Sharing out the kinetic energy in H₈⁷⁺ as a piece of the triangular lattice

Nuclei 1–8, each of charge 1, are fixed in the xy plane at (0,0), (0,2), (1,1), (2,0), (2,2), (3,1), (4,0) and (4,2), with x in units of 0.5 and y in units of 0.5√3. An electron in ℝ³, at distances r₁, …, r₈ from them, has H = −½Δ − 1/r₁ − … − 1/r₈ in atomic units. How well do fragments of fewer than 8 nuclei bound its ground energy E from below?

Bounds are rounded outwards (lower ones down, upper ones up). Gaps, and the percentages of them closed, come from the printed bounds.

The point group D₂h makes the sites within {1,2,7,8}, {3,6} and {4,5} equivalent. The distances are
site | to 1 | to 2 | to 3 | to 4 | to 5 | to 6 | to 7 | to 8
1 | 0 | 1.73 | 1 | 1 | 2 | 1.73 | 2 | 2.65
3 | 1 | 1 | 0 | 1 | 1 | 1 | 1.73 | 1.73
4 | 1 | 2 | 1 | 0 | 1.73 | 1 | 1 | 2

If H is an average of Hamiltonians with charges on fewer sites, E is at least the average of their ground energies, since H's ground state is a trial state for each of these fragments. If each fragment's weight is shared among its images under D₂h, it's enough to match the total charges 4 on {1,2,7,8}, 2 on {3,6} and 2 on {4,5}. Single atoms do best with charge 8 each and the weights 1/2, 1/4 and 1/4, which gives E ≥ −32. For more sites, a search with linear programs picks weights, and charges in steps of 0.5. Beyond pairs it skips some sets of sites, favouring the most spread out. Pairs are certified in spheroidal coordinates, larger fragments by Birman–Schwinger.

With nearest-neighbour pairs:
−½Δ − 4/r₁ − 4/r₃ (sites 1 apart) ≥ −12.74, weight 1/2
−½Δ − 4/r₁ − 4/r₄ (sites 1 apart) ≥ −12.74, weight 1/2
The charges add up: (1/2)(4) + (1/2)(4) = 4 on {1,2,7,8}; (1/2)(4) = 2 on {3,6}; (1/2)(4) = 2 on {4,5}. So E ≥ −(1/2)(12.74) − (1/2)(12.74) ≥ −12.74.

With all pairs:
−½Δ − 4/r₁ − 4/r₆ (sites 1.73 apart) ≥ −10.41, weight 1/2
−½Δ − 4/r₁ − 4/r₈ (sites 2.65 apart) ≥ −9.52, weight 1/4
−½Δ − 4/r₄ − 4/r₅ (sites 1.73 apart) ≥ −10.41, weight 1/4
The charges add up: (1/2)(4) + (1/4)(8) = 4 on {1,2,7,8}; (1/2)(4) = 2 on {3,6}; (1/4)(8) = 2 on {4,5}. So E ≥ −(1/2)(10.41) − (1/4)(9.52) − (1/4)(10.41) ≥ −10.19.

With triples:
−½Δ − 2.5/r₁ − 2.5/r₂ − 2.5/r₆ (sites 1.73, 1.73, 1.73 apart) ≥ −6.53, weight 3/10
−½Δ − 3/r₁ − 3/r₂ − 3/r₆ ≥ −8.42, weight 1/4
−½Δ − 2.5/r₁ − 2.5/r₅ − 2.5/r₇ (sites 2, 2, 2 apart) ≥ −5.98, weight 1/5
−½Δ − 2/r₃ − 3/r₄ − 3/r₅ (sites 1, 1, 1.73 apart) ≥ −8.94, weight 1/4
The charges add up: (3/10)(5) + (1/4)(6) + (1/5)(5) = 4 on {1,2,7,8}; (3/10)(2.5) + (1/4)(3) + (1/4)(2) = 2 on {3,6}; (1/5)(2.5) + (1/4)(6) = 2 on {4,5}. So E ≥ −(3/10)(6.53) − (1/4)(8.42) − (1/5)(5.98) − (1/4)(8.94) ≥ −7.50.

With quadruples:
−½Δ − 1.5/r₁ − 1.5/r₃ − 2/r₅ − 2.5/r₇ (sites 1, 2, 2, 1, 1.73, 2 apart) ≥ −6.24, weight 3/5
−½Δ − 2/r₁ − 2/r₃ − 2.5/r₅ − 3/r₇ ≥ −8.55, weight 1/5
−½Δ − 2/r₁ − 2/r₃ − 2/r₆ − 2/r₈ (sites 1, 1.73, 2.65, 1, 1.73, 1 apart) ≥ −7.61, weight 3/20
−½Δ − 2/r₃ − 3/r₄ − 3/r₅ (sites 1, 1, 1.73 apart) ≥ −8.94, weight 1/20
The charges add up: (3/5)(4) + (1/5)(5) + (3/20)(4) = 4 on {1,2,7,8}; (3/5)(1.5) + (1/5)(2) + (3/20)(4) + (1/20)(2) = 2 on {3,6}; (3/5)(2) + (1/5)(2.5) + (1/20)(6) = 2 on {4,5}. So E ≥ −(3/5)(6.24) − (1/5)(8.55) − (3/20)(7.61) − (1/20)(8.94) ≥ −7.05.

All 8 nuclei together, with 14 Sturmian shells each, give −6.5293 ≤ E ≤ −6.5262 in 1.4 s. Gaps are measured from −6.5262.
fragments | site sets tried | lower | gap/(−E) | previous gap closed | added time
atoms | 3 | −32 | 390% | – | –
nearest-neighbour pairs | 4 | −12.74 | 95% | 76% | 0.1 s
all pairs | 10 | −10.19 | 56% | 41% | 0.3 s
triples | 11 | −7.50 | 15% | 73% | 17 s
quadruples | 12 | −7.05 | 8.0% | 46% | 14 s

By weight, the chosen pairs are 1.96 apart, against 1.51 over all 28 pairs. Searching again without one pair and its equivalents takes −10.19 to −10.55 for {1,6}, −10.23 for {1,8} and −10.23 for {4,5}. The pair bound lets each fragment choose its own state, with these uncertified moments:
state | ⟨−½Δ⟩ | ⟨1/r⟩ at 1,2,7,8 | ⟨1/r⟩ at 3,6 | ⟨1/r⟩ at 4,5
{1,6}, charges 4, 4 | 7.59 | 2.25 | 2.25 | –
{1,8}, charges 4, 4 | 7.96 | 2.19 | – | –
{4,5}, charges 4, 4 | 7.59 | – | – | 2.25
all 8 | 1.5 | 0.776 | 1.38 | 1.10
On average they pay 7.68 of kinetic energy for 17.9 of attraction, where the real state pays 1.5 for 8.0.

The nuclei repel by at least 20.79, so the −12.74 from nearest-neighbour pairs, unlike the atoms' bound, puts this geometry above −0.5, the energy of hydrogen and 7 distant bare nuclei.